A ring of 14 squares around 1/4 of a flux quantum

A B C D ·
E ○ ○ F ·
G H ○ I ·
J K L M N

A flux f = 1/4 threads the hole ○, and the lettered unit squares are field-free, with Neumann walls. Bound the lowest eigenvalue λ₁ of the continuum magnetic Laplacian.

Bounds, including those on the difference between two levels, are rounded outwards (lower ones down, upper ones up). Gaps and that difference come from the printed bounds.

For an upper bound, let ψ have constant modulus, and let its phase change only across the strips from the hole to the outside: B, C, E, F, I and L of length 1; GH and HK of length 2. They cross at right angles in H, and add like resistors, to Σ1/length = 7, so λ₁ ≤ (π/2)²/(14×7) ≤ 0.0252.

From below, split ψ into its means on the squares and a remainder, which costs at least π². That gives 1/λ₁ ≤ 1/a + 1/π², where a is the lowest level of the squares' graph Laplacian, with the phase π/2 on KL. Less 0.0158, that matrix has these Gaussian pivots:

square | neighbours | diagonal | pivot
A | B E | 1.9842 | 1.984
B | A C | 1.9842 | 1.480
C | B D | 1.9842 | 1.309
D | C F | 1.9842 | 1.220
E | A G | 1.9842 | 1.165
F | D I | 1.9842 | 1.126
G | E H J | 2.9842 | 2.096
H | G K | 1.9842 | 1.507
I | F M | 1.9842 | 1.079
J | G K | 1.9842 | 1.346
K | H J L | 2.9842 | 1.021
L | K M | 1.9842 | 1.005
M | I L N | 2.9842 | 1.017
N | M | 0.9842 | 0.0012

All 14 are positive, so a > 0.0158 and λ₁ ≥ 0.0157. On Crouzeix–Raviart triangles of diameter h:

h | edges | Liu's bound | linear Ritz | gap/Ritz | time
1 | 97 | 0.0174 | 0.0214 | 19% | 10 ms
1/2 | 362 | 0.0184 | 0.0200 | 8.0% | 20 ms
1/4 | 1396 | 0.01881 | 0.01942 | 3.1% | 40 ms
1/8 | 5480 | 0.01898 | 0.01923 | 1.3% | 0.2 s

Given Liu's bound on a higher level, Lehmann–Goerisch with quartic elements encloses two.

f | graph bound | given | λ₁ | λ₂ | strips' bound
1/16 | 0.000999 | λ₃ ≥ 0.324 | 0.001203 to 0.001204 | 0.2592 to 0.2594 | π²/6272 ≤ 0.00158
1/8 | 0.00398 | λ₃ ≥ 0.356 | 0.004808 to 0.004809 | 0.2293 to 0.2294 | π²/1568 ≤ 0.00630
1/4 | 0.0157 | λ₃ ≥ 0.42 | 0.01909 to 0.01910 | 0.1723 to 0.1724 | π²/392 ≤ 0.0252
3/8 | 0.0349 | λ₃ ≥ 0.474 | 0.04213 to 0.04214 | 0.1231 to 0.1232 | 9π²/1568 ≤ 0.0567
7/16 | 0.0461 | λ₃ ≥ 0.491 | 0.05565 to 0.05566 | 0.1029 to 0.1030 | π²/128 ≤ 0.0772
1/2 | 0.0534 | λ₃ ≥ 0.497 | 0.06412 to 0.06413 | 0.09229 to 0.09230 | π²/98 ≤ 0.101

At f = 1/2 they avoid crossing by 0.0281 to 0.0282, and the lower quartic state has these probabilities, in percent and uncertified:

 4.1  1.5  0.1  0.5    ·
 7.2    ○    ○  2.4    ·
10.8 11.8    ○  6.2    ·
12.4 12.3 11.1  9.6 10.0